Delsarte–Yudin bounds for 18 pure states on ℂP² with the soft-core repulsion 1/(1 + (r/0.8)⁶)

N = 18 pure states of a system with 3 levels act as classical particles. Unit vectors x and y have the distance r = √(1 − |⟨x,y⟩|²). The energy E sums 1/(1 + (r/0.8)⁶) over all 153 pairs, and E₀ is its minimum. Particles may coincide.

Bounds, including those on the energy's second difference in N, are rounded outwards (lower ones down, upper ones up). Gaps and the slack on the trial come from the printed bounds.

Write 1/(1 + (r/0.8)⁶) as f(t), with t = |⟨x,y⟩|². The zonal polynomials of ℂP² are P₁ = (3t − 1)/2, P₂ = (10t² − 8t + 1)/3, P₃ = (35t³ − 45t² + 15t − 1)/4, P₄ = (126t⁴ − 224t³ + 126t² − 24t + 1)/5, P₅ = (462t⁵ − 1050t⁴ + 840t³ − 280t² + 35t − 1)/6, … By the addition theorem, each structure factor S_k = 1 + (1/9) Σ_pairs P_k(t) is a sum of squares. For h = Σ c_k P_k,
E = 162 c₀ − 9 h(1) + Σ_pairs (f − h) + 9 Σ_(k≥1) c_k S_k,
so E₀ ≥ 162 c₀ − 9 h(1) if h ≤ f and c₁, c₂, … ≥ 0. Numerically f = 0.496 + 0.674 P₁ + 0.0304 P₂ − 0.211 P₃ − 0.0502 P₄ + 0.0463 P₅ + 0.0234 P₆ + … The negative P₃ term rules out h = f.

Linear programs find h, and interval arithmetic proves h ≤ f. The dual optimum (uncertified) gives a particle w partners at each contact point t, and its first negative S_k shows the least degree worth trying next.
degree | t (w) with w ≥ 0.01 | f(t) | lower bound | next S_k ≤ −0.002 (k ≤ 20) | seconds
1 | 0.194 (14.9), 1 (2.1) | 0.334, 1 | 63.70869 | – | 0.05

The best of 300 descents puts the particles on 6 sites, to within r = 0.02: 6 sites holding 3. Pairs of sites lie at t = 1/5 (×15). Its S_k start 0, 2.0, 4.8, 1.9, 3.0, 3.7. Its verified energy gives 63.70869 ≤ E₀ ≤ 63.71429. Random positions average 75.93, so the correlation energy (the amount that the upper bound saves) is 12.22. Relative to the correlation energy, the gap is 0.046% at degree 1.

A short certificate is exactly
h = 0.448818 + 0.55118 P₁,
with h ≤ f proved on 14 subintervals. It has h(1) = 0.999998 against f(1) = 1, so E₀ ≥ 63.70853. Its slack on the trial is 0.00576. From unrounded values, the S_k supply under 0.1% of that. The table shares out the rest, assigning the trial's pairs to the nearest local minimum of f − h.
t | P₁ | f | h | pairs | share of slack
0.194 | −0.209 | 0.333622 | 0.333621 | 135 | 99.4%
1 | 1 | 1.000000 | 0.999998 | 18 | 0.6%

The same h gives E₀ ≥ 0.224409N² − 0.499999N for every N.
N | lower | trial's sites × occupancy | upper
16 | 49.448 | 4×3 + 2×2 | 49.596
17 | 56.354 | 5×3 + 1×2 | 56.459
18 | 63.70853 | 6×3 | 63.71429
19 | 71.511 | 1×4 + 5×3 | 71.646
20 | 79.763 | 2×4 + 4×3 | 79.940
With the best bounds for 18, this puts E₀(19) − 2E₀(18) + E₀(17) between 0.43 and 0.69.

Must particles come close? If all pairs have r ≥ r₀, h ≤ f is only needed there, and degree 20 gives E ≥ 63.71499 for r₀ = 0.02. That exceeds the upper bound, so every ground state has a pair with r < 0.02.